Lehmann's bounds on two ¹Σ⁺ levels of LiHeH₂⁵⁺ (line with spacings R, 2R/3 and R, R = 1.25 bohr)

Two electrons move in the continuum around fixed nuclei: He, H(1), Li and H(2) lie on a line in that order, with spacings R, 2R/3 and R, where R = 1.25. In atomic units Ĥ = h₁ + h₂ + 1/r₁₂, with h = −∇²/2 − 2/r_He − 1/r_H(1) − 3/r_Li − 1/r_H(2). Energies omit the nuclear repulsion, 3/0.8333 + 2/1.25 + 3/1.25 + 1/2.0833 + 6/2.0833 + 2/3.3333 ≈ 11.560. The point group is C∞v, of whose rotations about the z axis only multiples of 45° are used to sort the states. In the sector ¹Σ⁺ (totally symmetric), the levels are E₀ ≤ E₁ ≤ …, with each multiplet counted once. Enclose the lowest few together.

Energy bounds are rounded outwards (lower ones and ρ down, upper ones up), and certified gaps are rounded up. The height above E₀ and its percentage come from the printed bounds.

The states of h below −1.55 are counted by the eigenvalues above 1 of its Birman–Schwinger kernel. Expanding that in 1540 Sturmians, with a bound on the rest, shows that eigenvalue number 19 is at most 0.965, so there are only 18: 8×σ + 4×π + δ. Gaussian orbitals |i⟩ approximate those, and 2×π + 4×σ more allow for correlation. Bounds on their residuals prove h ≥ Σ eᵢ|i⟩⟨i| − 1.55(1 − P), where P projects on all 26. These are the main ones used below, with their radius about the centre of charge, their mean inverse distance from each kind of centre (which shows where they sit) and their e:

orbital | √⟨r²⟩ | ⟨1/r_He⟩ | ⟨1/r_H(1)⟩ | ⟨1/r_Li⟩ | ⟨1/r_H(2)⟩ | e
1σ | 0.741 | 0.50 | 1.29 | 2.98 | 0.77 | −7.491
2σ | 1.38 | 1.61 | 1.19 | 0.77 | 0.41 | −4.820
3σ | 1.57 | 0.99 | 1.01 | 0.90 | 0.94 | −3.743
4σ | 1.8 | 0.70 | 0.77 | 1.06 | 0.82 | −3.167
5σ | 2.1 | 0.50 | 0.76 | 0.60 | 0.66 | −2.422
6σ | 2.7 | 0.64 | 0.47 | 0.44 | 0.46 | −1.903

Without repulsion a configuration has its bare energy, the sum of its e. A state with an electron outside P is only known to lie above −7.491 − 1.55 = −9.041, a ceiling on every bound from these orbitals. Bazley's projection restores part of the repulsion: by Cauchy–Schwarz, 1/r₁₂ is at least the operator that is (Q r₁₂ Q)⁻¹ on a set Q of configurations and 0 elsewhere, so that replacement lowers every level.

Alone in Q, a configuration is lifted by 1/⟨r₁₂⟩, which is less than its true ⟨1/r₁₂⟩, while the others stay at their bare energies. The lowest few are:

sector | configuration | bare | ⟨r₁₂⟩ | bare + 1/⟨r₁₂⟩ | ⟨1/r₁₂⟩
¹Σ⁺ | (1σ)² | −7.491 − 7.491 = −14.982 | 0.7262 | −13.60 | 1.88
¹Σ⁺ | 1σ 2σ | −7.491 − 4.820 = −12.311 | 1.665 | −11.71 | 0.797
¹Σ⁺ | 1σ 3σ | −7.491 − 3.743 = −11.234 | 1.478 | −10.56 | 0.959
¹Σ⁺ | 1σ 4σ | −7.491 − 3.167 = −10.658 | 1.629 | −10.04 | 0.935
¹Σ⁺ | 1σ 5σ | −7.491 − 2.422 = −9.913 | 2.051 | −9.43 | 0.611
¹Σ⁺ | (2σ)² | −4.820 − 4.820 = −9.640 | 1.258 | −8.85 | 1.10
¹Σ⁺ | 1σ 6σ | −7.491 − 1.903 = −9.394 | 2.766 | −9.03 | 0.445

That projection supplies a ρ ≤ Eₙ. Take the lowest n Ritz functions ψ of K correlated Gaussians, with upper bounds λ and residuals r = (Ĥ − λ)ψ. If their matrix of (Ĥ − x)(Ĥ − ρ) has k negative eigenvalues, then at least k levels lie between x and ρ, so Eₙ₋ₖ > x. That is Lehmann's bound. Even with half its kinetic energy, h is certified to stay above −13.4. So with T the electrons' kinetic energy and any s > 0, Ĥ + c ≥ (T + s)/2 for c = 26.8 + s/2. Dividing the product by Ĥ + c gives a weighted bound, in which (ρ + c)μ takes the place of ‖r‖² when x is near λ, for a certified μ ≥ 2⟨r|(T + s)⁻¹|r⟩. For comparison, "one by one" estimates the gap from applying that to single functions from the top down, each taking as its ρ the better of the result for the level above and Bazley's bound on it.

¹Σ⁺ has 12·13/2 (σ⊗σ) + 6·7/2 (π⊗π) + 1·2/2 (δ⊗δ) = 100 configurations. With Q made from the lowest orbitals:

orbitals | size of Q | E₀ ≥ | E₁ ≥ | E₂ ≥
1 | 1 | −13.606 | −12.311 | −11.234
2 | 3 | −13.591 | −11.690 | −11.234
3 | 6 | −13.582 | −11.670 | −10.658
5 | 7 | −13.575 | −11.669 | −10.658
8 | 13 | −13.524 | −11.651 | −10.463
12 | 25 | −13.521 | −11.643 | −10.454
18 | 47 | −13.505 | −11.641 | −10.427
23 | 67 | −13.472 | −11.634 | −10.416
26 | 100 | −13.391 | −11.624 | −10.359

Take n = 2, ρ = −10.359, s = 5 and c = 29.3. In brackets is each Ritz value's gap to its weighted lower bound, with both rounded outwards:

K | λ₀ | λ₁ | seconds
8 | −13.167 (1.440) | −11.458 (2.750) | 0.5
16 | −13.224 (0.439) | −11.556 (1.070) | 1.0
32 | −13.247 (0.089) | −11.584 (0.283) | 2.2
64 | −13.252 (0.016) | −11.592 (0.049) | 5.8
128 | −13.2535 (0.0018) | −11.5940 (0.0059) | 17
256 | −13.25363 (0.00016) | −11.59420 (0.00061) | 60

At K = 256, the certified gaps compare with the estimates from the matrix's diagonal alone:

level | ‖r‖²/(ρ − λ) | unweighted gap | μ(ρ + c)/(ρ − λ) | weighted gap | one by one
E₀ | 0.649/2.89463 ≈ 0.22 | 0.23 | 2.27×10⁻⁵·18.941/2.89463 ≈ 0.00015 | 0.00016 | 0.00024
E₁ | 0.683/1.23520 ≈ 0.55 | 0.56 | 3.93×10⁻⁵·18.941/1.23520 ≈ 0.00060 | 0.00061 | 0.00060

level | leading configurations (uncertified) | best enclosure | height above E₀
E₀ | (1σ)² 96% | [−13.25379, −13.25363] | —
E₁ | 1σ 2σ 93% | [−11.59481, −11.59420] | [1.65882, 1.65959] (±0.023%)